Symmetry sectors of spinless fermions on a graph of six sites and eleven bonds

The bonds ⟨ij⟩ are 1–2, 1–3, 1–4, 1–5, 2–5, 2–6, 3–5, 3–6, 4–5, 4–6, 5–6. N fermions have H = Σ [V nᵢnⱼ − t(cᵢ†cⱼ + cⱼ†cᵢ)]. Enclose the lowest eigenvalue E₀, and find its symmetry, for
  (a) N = 3; t = −2; V = 1
  (b) N = 3; t = 3; V = 2

Bounds are rounded outwards (lower ones down, upper ones up).

(a) Label each site by its occupation, and order the creation operators by site. A symmetry relabels them, and reordering gives a sign. Split the 20 states by their signs under the site swap (1 6)(2 3) and the site swap (1 6). In a sector, the amplitudes of a few configurations fix the rest, and each row below gives Hψ at one of them.

Sector (+ +), on 110100, 110010, 100110, 010110: [[2, 2, −2, 2], [2, 3, 0, −2], [−4, 0, 3, 4], [4, −4, 4, 2]]. Its characteristic polynomial is x⁴ − 10x³ − 7x² + 264x − 540 = (x − 3)(x³ − 7x² − 28x + 180). At x = −5.17 − u, x³ − 7x² − 28x + 180 is −(u³ + 22.51u² + 124.5667u + 0.530…), which has no zero for u ≥ 0, and at x = −5.16 it has the other sign, about 0.71. The factor x − 3 vanishes at 3. So the lowest root lies between −5.17 and −5.16.

Sector (+ −), on 111000, 110100, 110010, 110001: [[2, 0, 4, 4], [0, 2, 2, 2], [2, 2, 3, 2], [4, 4, 4, 2]]. Its polynomial is x⁴ − 9x³ − 14x² + 60x − 8 = (x − 2)(x³ − 7x² − 28x + 4). At x = −3 − u, x³ − 7x² − 28x + 4 is −(u³ + 16u² + 41u + 2), and at x = −2.9 it is 1.941. The factor x − 2 vanishes at 2. So the lowest root lies between −3 and −2.9.

Sector (− +), on 111000, 110100, 110010, 011100, 011010, 010110: [[2, 0, 4, 2, 2, 0], [0, 2, 2, −2, 0, 2], [2, 2, 3, 0, −2, −2], [4, −8, 0, 0, 2, −4], [4, 0, −8, 2, 2, 0], [0, 4, −4, −2, 0, 2]]. Its polynomial is x⁶ − 11x⁵ − 40x⁴ + 548x³ + 568x² − 6528x − 4320 = (x³ − 4x² − 40x − 24)(x³ − 7x² − 28x + 180). At x = −5.17 − u, x³ − 7x² − 28x + 180 is −(u³ + 22.51u² + 124.5667u + 0.530…), and at x = −5.16 it is about 0.71. At x = −5 − u, x³ − 4x² − 40x − 24 is −(u³ + 19u² + 75u + 49). So the lowest root lies between −5.17 and −5.16.

Sector (− −), on 110100, 110010, 110001, 100110, 100101, 100011: [[2, 2, 2, −2, −2, 0], [2, 3, 2, 0, 0, −2], [4, 4, 2, 0, 0, 2], [−4, 0, 0, 3, 2, −2], [−8, 0, 0, 4, 2, 2], [0, −8, 4, −4, 2, 2]]. Its polynomial is x⁶ − 14x⁵ − 7x⁴ + 580x³ − 532x² − 5264x + 736 = (x³ − 7x² − 28x + 4)(x³ − 7x² − 28x + 184). At x = −5.2 − u, x³ − 7x² − 28x + 184 is −(u³ + 22.6u² + 125.92u + 0.288), and at x = −5.19 it is about 0.97. At x = −3 − u, x³ − 7x² − 28x + 4 is −(u³ + 16u² + 41u + 2). So the lowest root lies between −5.2 and −5.19.

So −5.2 ≤ E₀ ≤ −5.19, in sector (− −). Every level of the other sectors is at least 0.02 higher. A bound from the fully symmetric sector alone would have been false.

(b) Split the 20 states by their signs under the site swap (1 6)(2 3) and the site swap (1 6).

Sector (+ +), on 110100, 110010, 100110, 010110: [[4, −3, 3, −3], [−3, 6, 0, 3], [6, 0, 6, −6], [−6, 6, −6, 4]]. Its polynomial is x⁴ − 20x³ + 49x² + 222x − 72 = (x − 6)(x³ − 14x² − 35x + 12). At x = −2.5 − u, x³ − 14x² − 35x + 12 is −(u³ + 21.5u² + 53.75u + 3.625), and at x = −2.4 it is 1.536. The factor x − 6 vanishes at 6. So the lowest root lies between −2.5 and −2.4.

Sector (+ −), on 111000, 110100, 110010, 110001: [[4, 0, −6, −6], [0, 4, −3, −3], [−3, −3, 6, −3], [−6, −6, −6, 4]]. Its polynomial is x⁴ − 18x³ + 21x² + 872x − 2928 = (x − 4)(x³ − 14x² − 35x + 732). At x = −6.9 − u, x³ − 14x² − 35x + 732 is −(u³ + 34.7u² + 301.03u + 21.549), and at x = −6.8 it is 8.208. The factor x − 4 vanishes at 4. So the lowest root lies between −6.9 and −6.8.

Sector (− +), on 111000, 110100, 110010, 011100, 011010, 010110: [[4, 0, −6, −3, −3, 0], [0, 4, −3, 3, 0, −3], [−3, −3, 6, 0, 3, 3], [−6, 12, 0, 0, −3, 6], [−6, 0, 12, −3, 4, 0], [0, −6, 6, 3, 0, 4]]. Its polynomial is x⁶ − 22x⁵ − 6x⁴ + 2102x³ − 6263x² − 23676x + 7776 = (x³ − 14x² − 35x + 12)(x³ − 8x² − 83x + 648). At x = −9.06 − u, x³ − 8x² − 83x + 648 is −(u³ + 35.18u² + 308.2108u + 0.366…), and at x = −9.05 it is about 2.71. At x = −3 − u, x³ − 14x² − 35x + 12 is −(u³ + 23u² + 76u + 36). So the lowest root lies between −9.06 and −9.05.

Sector (− −), on 110100, 110010, 110001, 100110, 100101, 100011: [[4, −3, −3, 3, 3, 0], [−3, 6, −3, 0, 0, 3], [−6, −6, 4, 0, 0, −3], [6, 0, 0, 6, −3, 3], [12, 0, 0, −6, 4, −3], [0, 12, −6, 6, −3, 4]]. Its polynomial is x⁶ − 28x⁵ + 126x⁴ + 1742x³ − 9443x² − 26670x + 21960 = (x³ − 14x² − 35x + 30)(x³ − 14x² − 35x + 732). At x = −6.9 − u, x³ − 14x² − 35x + 732 is −(u³ + 34.7u² + 301.03u + 21.549), and at x = −6.8 it is 8.208. At x = −3 − u, x³ − 14x² − 35x + 30 is −(u³ + 23u² + 76u + 18). So the lowest root lies between −6.9 and −6.8.

So −9.06 ≤ E₀ ≤ −9.05, in sector (− +). Every level of the other sectors is at least 2.15 higher. A bound from the fully symmetric sector alone would have been false.